An angle-dependent inverse-square term in three dimensions

(a) In polar coordinates in three dimensions, let K = −∇² − 1/r + V(θ)/r² with V = 1 − (1/2) cos²θ (ħ²/2m = 1). Decide whether K is bounded below, and if so enclose its lowest energy E₀.
(b) As in (a), with V = 2 − 4 cos²θ.
(c) As in (a), with V = 5 − 9 cos²θ.

Bounds are rounded outwards (lower ones down, upper ones up). Gaps and percentages come from the rounded numbers as printed.

(a) Let Λ be the lowest level of the angular operator H = L² + V. The radial problem has Λ/r², so by Hardy's inequality K is bounded below if Λ > −1/4, and not if Λ < −1/4. The ground state of H has no node, so work among functions of θ alone. The angular Laplacian is Δψ = ψ″ + ψ′ cot θ, with weight sin θ. With c = cos θ ∈ [−1, 1], V = 1 − c²/2.

For real W(θ), integrating ‖ψ′ + Wψ‖² by parts gives H = A†A + U, with A = d/dθ + W and U = V + div W − W², where div W = W′ + W cot θ. As A†A ≥ 0, Λ ≥ inf U, and a number lies under U if the difference can be written with no negative term. With W = ac sin θ, U = a²c⁴ + (−a² + 3a − 1/2)c² + 1 − a, and inf U is largest near a = 0.169. For W = (c/6) sin θ,
  div W = c²/2 − 1/6 and W² = c²/36 − c⁴/36
  U = c⁴/36 − c²/36 + 5/6
  U − 119/144 = c⁴/36 − c²/36 + 1/144 = (1/36)(c² − 1/2)² ≥ 0
so Λ ≥ 119/144 > 0.826388.

Take ψ = 1 + c²/12, so that ψ′ = −(c/6) sin θ. Averaging over the normalized measure, ⟨cⁿ⁺²⟩/⟨cⁿ⟩ = (n + 1)/(n + 3) and odd moments vanish, so ⟨c²⟩ = 1/3, ⟨c⁴⟩ = 1/5 and ⟨c⁶⟩ = 1/7. Then
  norm = ⟨c⁴/144 + c²/6 + 1⟩ = 1/720 + 1/18 + 1 = 761/720
  kinetic = ⟨−c⁴/36 + c²/36⟩ = −1/180 + 1/108 = 1/270
  potential = ⟨−c⁶/288 − 11c⁴/144 − c²/3 + 1⟩ = −1/2016 − 11/720 − 1/9 + 1 = 8801/10080
and Λ ≤ (1/270 + 8801/10080)/(761/720) = 26515/31962 < 0.829579.

So K is bounded below. Its Friedrichs extension has E₀ = −1/(1 + 2√(Λ + 1/4))², which increases with Λ: E₀ ≥ −1/(1 + 2√(155/144))² = −1/(1 + √155/6)² > −0.105759 and E₀ ≤ −1/(1 + 2√(69011/63924))² < −0.105547.

So −0.105759 ≤ E₀ ≤ −0.105547, a gap of 0.20% of the binding energy. Numerically (uncertified) E₀ ≈ −0.1055478. On the same scale the lower bound misses it by 0.20%, and the upper by under 0.001%.

(b) With c = cos θ ∈ [−1, 1], V = 2 − 4c².

With W = (bc³ + ac) sin θ, U = b²c⁸ + (2ab − b²)c⁶ + (a² − 2ab + 5b)c⁴ + (−a² + 3a − 3b − 4)c² + 2 − a, and inf U is largest near a = 1.53 and b = −0.339. For W = (25c/16 − 3c³/8) sin θ,
  div W = −15c⁴/8 + 93c²/16 − 25/16 and W² = −9c⁸/64 + 21c⁶/16 − 925c⁴/256 + 625c²/256
  U = 9c⁸/64 − 21c⁶/16 + 445c⁴/256 − 161c²/256 + 7/16
  U − 11/30 = (c² − 1/4)²[(1 − c²)(141/128 − 9c²/64) + 7/1024] + 3c²/1024 + 383/245760 ≥ 0
so Λ ≥ 11/30 > 0.36666.

Take ψ = 1 + c², so that ψ′ = −2c sin θ. Averaging over the normalized measure, ⟨cⁿ⁺²⟩/⟨cⁿ⟩ = (n + 1)/(n + 3) and odd moments vanish, so ⟨c²⟩ = 1/3, ⟨c⁴⟩ = 1/5 and ⟨c⁶⟩ = 1/7. Then
  norm = ⟨c⁴ + 2c² + 1⟩ = 1/5 + 2/3 + 1 = 28/15
  kinetic = ⟨−4c⁴ + 4c²⟩ = −4/5 + 4/3 = 8/15
  potential = ⟨−4c⁶ − 6c⁴ + 2⟩ = −4/7 − 6/5 + 2 = 8/35
and Λ ≤ (8/15 + 8/35)/(28/15) = 20/49 < 0.40817.

So K is bounded below. Its Friedrichs extension has E₀ = −1/(1 + 2√(Λ + 1/4))², which increases with Λ: E₀ ≥ −1/(1 + 2√(37/60))² > −0.15134 and E₀ ≤ −1/(1 + 2√(129/196))² = −1/(1 + √129/7)² < −0.14539.

So −0.15134 ≤ E₀ ≤ −0.14539, a gap of 4.1% of the binding energy. Numerically (uncertified) E₀ ≈ −0.145761. On the same scale the lower bound misses it by 3.8%, and the upper by 0.25%.

(c) With c = cos θ ∈ [−1, 1], V = 5 − 9c².

With W = (bc³ + ac) sin θ, U = b²c⁸ + (2ab − b²)c⁶ + (a² − 2ab + 5b)c⁴ + (−a² + 3a − 3b − 9)c² + 5 − a, and inf U is largest near a = 3.25 and b = −1.00. For W = (13c/4 − c³) sin θ,
  div W = −5c⁴ + 51c²/4 − 13/4 and W² = −c⁸ + 15c⁶/2 − 273c⁴/16 + 169c²/16
  U = c⁸ − 15c⁶/2 + 193c⁴/16 − 109c²/16 + 7/4
  U − 9/20 = (c² − 9/20)²[(1 − c²)(28/5 − c²) + 1399/8650] + (1369/8650)(c² − 679/740)² ≥ 0
so Λ ≥ 9/20 = 0.45.

Take ψ = 1 + 5c²/2 + 3c⁴/2, so that ψ′ = (−6c³ − 5c) sin θ. Averaging over the normalized measure, ⟨cⁿ⁺²⟩/⟨cⁿ⟩ = (n + 1)/(n + 3) and odd moments vanish, so ⟨c²⟩ = 1/3, ⟨c⁴⟩ = 1/5, ⟨c⁶⟩ = 1/7, ⟨c⁸⟩ = 1/9 and ⟨c¹⁰⟩ = 1/11. Then
  norm = ⟨9c⁸/4 + 15c⁶/2 + 37c⁴/4 + 5c² + 1⟩ = 1/4 + 15/14 + 37/20 + 5/3 + 1 = 613/105
  kinetic = ⟨−36c⁸ − 24c⁶ + 35c⁴ + 25c²⟩ = −4 − 24/7 + 7 + 25/3 = 166/21
  potential = ⟨−81c¹⁰/4 − 225c⁸/4 − 183c⁶/4 + 5c⁴/4 + 16c² + 5⟩ = −81/44 − 25/4 − 183/28 + 1/4 + 16/3 + 5 = −934/231
and Λ ≤ (166/21 − 934/231)/(613/105) = 4460/6743 < 0.6615.

So K is bounded below. Its Friedrichs extension has E₀ = −1/(1 + 2√(Λ + 1/4))², which increases with Λ: E₀ ≥ −1/(1 + 2√(7/10))² = −1/(1 + √70/5)² > −0.1400 and E₀ ≤ −1/(1 + 2√(24583/26972))² < −0.1181.

So −0.1400 ≤ E₀ ≤ −0.1181, a gap of 18% of the binding energy. Numerically (uncertified) E₀ ≈ −0.11854. On the same scale the lower bound misses it by 18%, and the upper by 0.37%.